Sharing the kinetic energy among the terms of the potential −1/r + 10 ln r + r

In the continuum in three dimensions, H = −∇² + V(r) (ħ = 1, mass ½), with V(r) = −1/r + 10 ln r + r. Bound the lowest level E for ℓ = 0, ℓ = 1 and ℓ = 3 by splitting H into three one-term problems. Errors, in brackets, are relative to the kinetic energy.

Bounds are rounded outwards (lower ones down, upper ones up), and the scaled levels ε are rounded down. Errors come from the printed numbers.

Give each term a share x of T = −∇². The lowest level of a sum is at least the sum of the lowest levels, which by scaling are ε/x for −1/r, 10[ε − ½ ln(10/x)] for 10 ln r and x^(1/3) ε for r. Each ε is the level for coefficients of unit size. It depends on λ, where the centrifugal term is (λ² − ¼)/r². For −1/r, ε = −1/(1 + 2λ)². Validated node counts bound ε from below in the other cases. The best shares make ⟨T⟩ equal in the pieces' own ground states. Next, λ²/r² can have its own shares y, so that a piece's kinetic part is proportional to x(−d²/dr² − 1/(4r²)) + yλ²/r², and its own λ is λ√(y/x). The best y make the pieces agree on ⟨1/r²⟩ too. Moments are uncertified, as is a piece's slack, which is its energy in the true state minus its lowest level. Errors are measured from the middle of the true level's interval.

For ℓ = 0, λ = 0.5, and the true level has −2.83092 < E < −2.83091, ⟨T⟩ ≈ 6.53 and ⟨1/r²⟩ ≈ 11.0. With ε = −0.25, 1.04433 and 2.3381, equal shares give −0.750 − 6.563 + 1.621, or E ≥ −5.70 (44%), and ⟨T⟩ ≈ 2.25, 15.0 and 1.62. Shares 0.195, 0.7639 and 0.0411 give −1.2821 − 2.4162 + 0.8069, or E ≥ −2.892 (0.94%), with ⟨T⟩ ≈ 6.57, 6.55 and 6.54, and ⟨1/r²⟩ ≈ 13.1, 10.6 and 9.44. With both kinds of share:
term | x | y | own λ | ε | level | ⟨1/r²⟩ | share of slack
−1/r | 0.14 | 0.265 | 0.68791 | −0.177165 | −1.2655 | 11.1 | 71%
10 ln r | 0.81 | 0.7053 | 0.46657 | 1.01678 | −2.3987 | 11.1 | 7%
r | 0.05 | 0.0297 | 0.38536 | 2.20738 | 0.8132 | 11.1 | 22%
This sums to E ≥ −2.851 (0.31%), so y removes 67% of the error. The radial function exp(−½(r/b)²) has ⟨H⟩ ≈ 1.5/b² − 1.12838/b + 0.18245 + 10 ln b + 1.12838b. At b = 0.483 that is 6.430 − 2.336 − 7.095 + 0.545, so E ≤ −2.45 (5.8%). The radial function exp(−½(r/b)^1.4) has ⟨H⟩ ≈ 0.716131/b² − 0.828828/b + 3.65014 + 10 ln b + 1.64648b. At b = 0.331 that is 6.53637 − 2.50401 − 7.40623 + 0.54498, so E ≤ −2.8288 (0.032%).

For ℓ = 1, λ = 1.5, and the true level has 4.752603 < E < 4.752604, ⟨T⟩ ≈ 6.09 and ⟨1/r²⟩ ≈ 1.84. With ε = −0.0625, 1.64114 and 3.36125, equal shares give −0.188 − 0.595 + 2.331, or E ≥ 1.54 (53%), and ⟨T⟩ ≈ 0.563, 15.0 and 2.33. Shares 0.101, 0.8202 and 0.0788 give −0.6188 + 3.9074 + 1.4410, or E ≥ 4.729 (0.39%), with ⟨T⟩ ≈ 6.13, 6.10 and 6.10, and ⟨1/r²⟩ ≈ 2.04, 1.83 and 1.71. With both kinds of share:
term | x | y | own λ | ε | level | ⟨1/r²⟩
−1/r | 0.059 | 0.12 | 2.1392 | −0.0358913 | −0.60833 | 1.83
10 ln r | 0.841 | 0.812 | 1.4739 | 1.62931 | 3.91436 | 1.84
r | 0.1 | 0.068 | 1.2369 | 3.1086 | 1.44288 | 1.84
This sums to E ≥ 4.7489 (0.061%), so y removes 84% of the error. The radial function r exp(−½(r/b)^1.4) has ⟨H⟩ ≈ 0.9803028/b² − 0.4891046/b + 8.046299 + 10 ln b + 2.4141055b. At b = 0.401 that is 6.096373 − 1.219712 − 1.091640 + 0.968056, so E ≤ 4.75308 (0.0078%).

For ℓ = 3, λ = 3.5, and the true level has 12.59585 < E < 12.59586, ⟨T⟩ ≈ 6.19 and ⟨1/r²⟩ ≈ 0.418. With ε = −0.015625, 2.28414 and 5.05092, equal shares give −0.047 + 5.835 + 3.502, or E ≥ 9.29 (53%), and ⟨T⟩ ≈ 0.141, 15.0 and 3.50. Shares 0.0502, 0.8078 and 0.142 give −0.3113 + 10.2613 + 2.6351, or E ≥ 12.585 (0.18%), with ⟨T⟩ ≈ 6.20, 6.19 and 6.19, and ⟨1/r²⟩ ≈ 0.443, 0.420 and 0.404. With both kinds of share:
term | x | y | own λ | ε | level | ⟨1/r²⟩
−1/r | 0.026 | 0.0548 | 5.0813 | −0.00802556 | −0.30868 | 0.419
10 ln r | 0.784 | 0.8132 | 3.5646 | 2.29935 | 10.26384 | 0.418
r | 0.19 | 0.132 | 2.9173 | 4.5916 | 2.63966 | 0.419
This sums to E ≥ 12.5948 (0.017%), so y removes 90% of the error. The radial function r³ exp(−½(r/b)^1.5) has ⟨H⟩ ≈ 1.8236/b² − 0.334408/b + 11.37412 + 10 ln b + 3.24196b. At b = 0.543 that is 6.18486 − 0.61585 + 5.26766 + 1.76038, so E ≤ 12.5971 (0.020%).